Slowest relaxation of a stirred mixture of 3 species

N particles react by
2A ⇌ A + C, k = 1 forward, 3 back
2A ⇌ B + C, k = 2 forward, 9 back
2A ⇌ 2C, k = 1 forward, 9 back
A + B ⇌ A + C, k = 1 forward, 2 back
A + B ⇌ 2B, k = 2 forward, 3 back
2B ⇌ 2C, k = 1 forward, 4 back
at rates k·nn′/N, or k·n(n − 1)/N for like reactants. Bound the master equation's least nonzero decay rate Δ, over all compositions, as N → ∞.

All bounds are rounded outwards (lower ones down, upper ones up). The percentage width comes from the printed bounds.

Write dp/dt = −Hp/N. Detailed balance holds at A:B:C = 3:2:1, so H is similar to a sum of positive terms hᵢⱼ, one for each pair of particles. Two particles: H = [[8,0,−3,0,−9,−18], [0,3,−2,−6,0,0], [−2,−1,5,0,0,0], [0,−2,0,8,0,−8], [−4,0,0,0,9,0], [−2,0,0,−2,0,26]] on AA,AB,AC,BB,BC,CC. So a pair term has norm at most 28.719.

Upper bounds. The fractions obey a′ = −7a² − 2ab + 3ac + 3b² + 18bc + 18c², b′ = 2a² + ab + 2ac − 5b² − 9bc + 8c², c′ = 5a² + ab − 5ac + 2b² − 9bc − 26c². Near an equilibrium, linear observables are eigenfunctions up to an error of order 1/√N, so each nonzero eigenvalue x of the linearized dynamics is at least Δ. Its matrix is minus the Jacobian. For example, by composition A:B:C,
3:2:1 has [[43,−24,−81], [−16,26,−4], [−27,−2,85]]/6, x(3x² − 77x + 367) = 0, so Δ ≤ (77 − 5√61)/6 ≤ 6.3248.

Lower bounds. H² sums products of pair terms that coincide (≥ 0), share one particle (T) or are disjoint (R ≥ 0). If T + tR ≥ κH for n particles and some fixed t, averaging over the n-subsets of N particles gives T + tR(n − 3)/(N − 3) ≥ κH(N − 2)/(n − 2). For large N the left side is at most H², so Δ ≥ κ/(n − 2). For n = 3, κ is the least generalized eigenvalue away from the zero mode. On the class of connected states on which H acts:
AAA,AAB,AAC,ABB,ABC,ACC,BBB,BBC,BCC,CCC: H = [[24,0,−6,0,−9,−18,0,0,0,0], [0,14,−4,−6,−3,0,0,−18,−18,0], [−6,−2,18,0,0,−6,0,0,−18,−54], [0,−4,0,14,−2,−8,−18,0,0,0], [−12,−2,0,−2,17,−4,0,−6,0,0], [−6,0,−2,−2,−1,36,0,0,0,0], [0,0,0,−4,0,0,24,0,−8,0], [0,−4,0,0,−2,0,0,26,0,−24], [0,−2,−4,0,0,0,−6,0,44,0], [0,0,−2,0,0,0,0,−2,0,78]], T = [[402,24,−138,18,−198,−396,0,54,108,324], [48,154,−24,−102,−6,36,108,−396,−360,648], [−138,−12,352,18,45,−174,108,108,−774,−3348], [24,−68,24,174,−26,−120,−486,84,168,0], [−264,−4,60,−26,250,−20,18,−192,0,0], [−132,6,−58,−30,−5,642,36,0,0,0], [0,16,32,−108,4,32,420,0,−272,0], [24,−88,48,28,−64,0,0,482,0,−1680], [24,−40,−172,28,0,0,−204,0,1130,0], [12,12,−124,0,0,0,0,−140,0,4056]], κ = −0.6628
That proves nothing.

Lower bounds on Δ as n grows. Knabe's version uses only the n-particle gap ε and the pair term's norm, and the other columns are κ/(n − 2):
n | largest matrix | gap ε of H ≥ | Knabe (ε − 28.719)/(n − 2) | t = 0 | t = 1 | t = 100 | seconds
3 | 10 | 8.651 | none | fails (≈ −0.66) | fails (≈ −0.66) | fails (≈ −0.66) | 0.02
4 | 15 | 15.95 | none | 1.55 | 2.24 | 6.06 | 0.03
5 | 21 | 22.68 | none | 2.58 | 3.51 | 6.230 | 0.03
7 | 36 | 35.66 | 1.3882 | 3.68 | 4.63 | 6.282 | 0.04
10 | 66 | 54.8 | 3.26 | 4.48 | 5.28 | 6.301 | 0.05
15 | 136 | 86.53 | 4.447 | 5.12 | 5.69 | 6.311 | 0.09
25 | 351 | 149.8 | 5.26 | 5.61 | 5.97 | 6.3176 | 0.7

So 6.3176 ≤ Δ ≤ 6.3248, a width of 0.11% of the upper bound. A worst state (uncertified) at n = 25, t = 100 has mean composition 49:34:17%, against 50:33:17% for the best equilibrium above.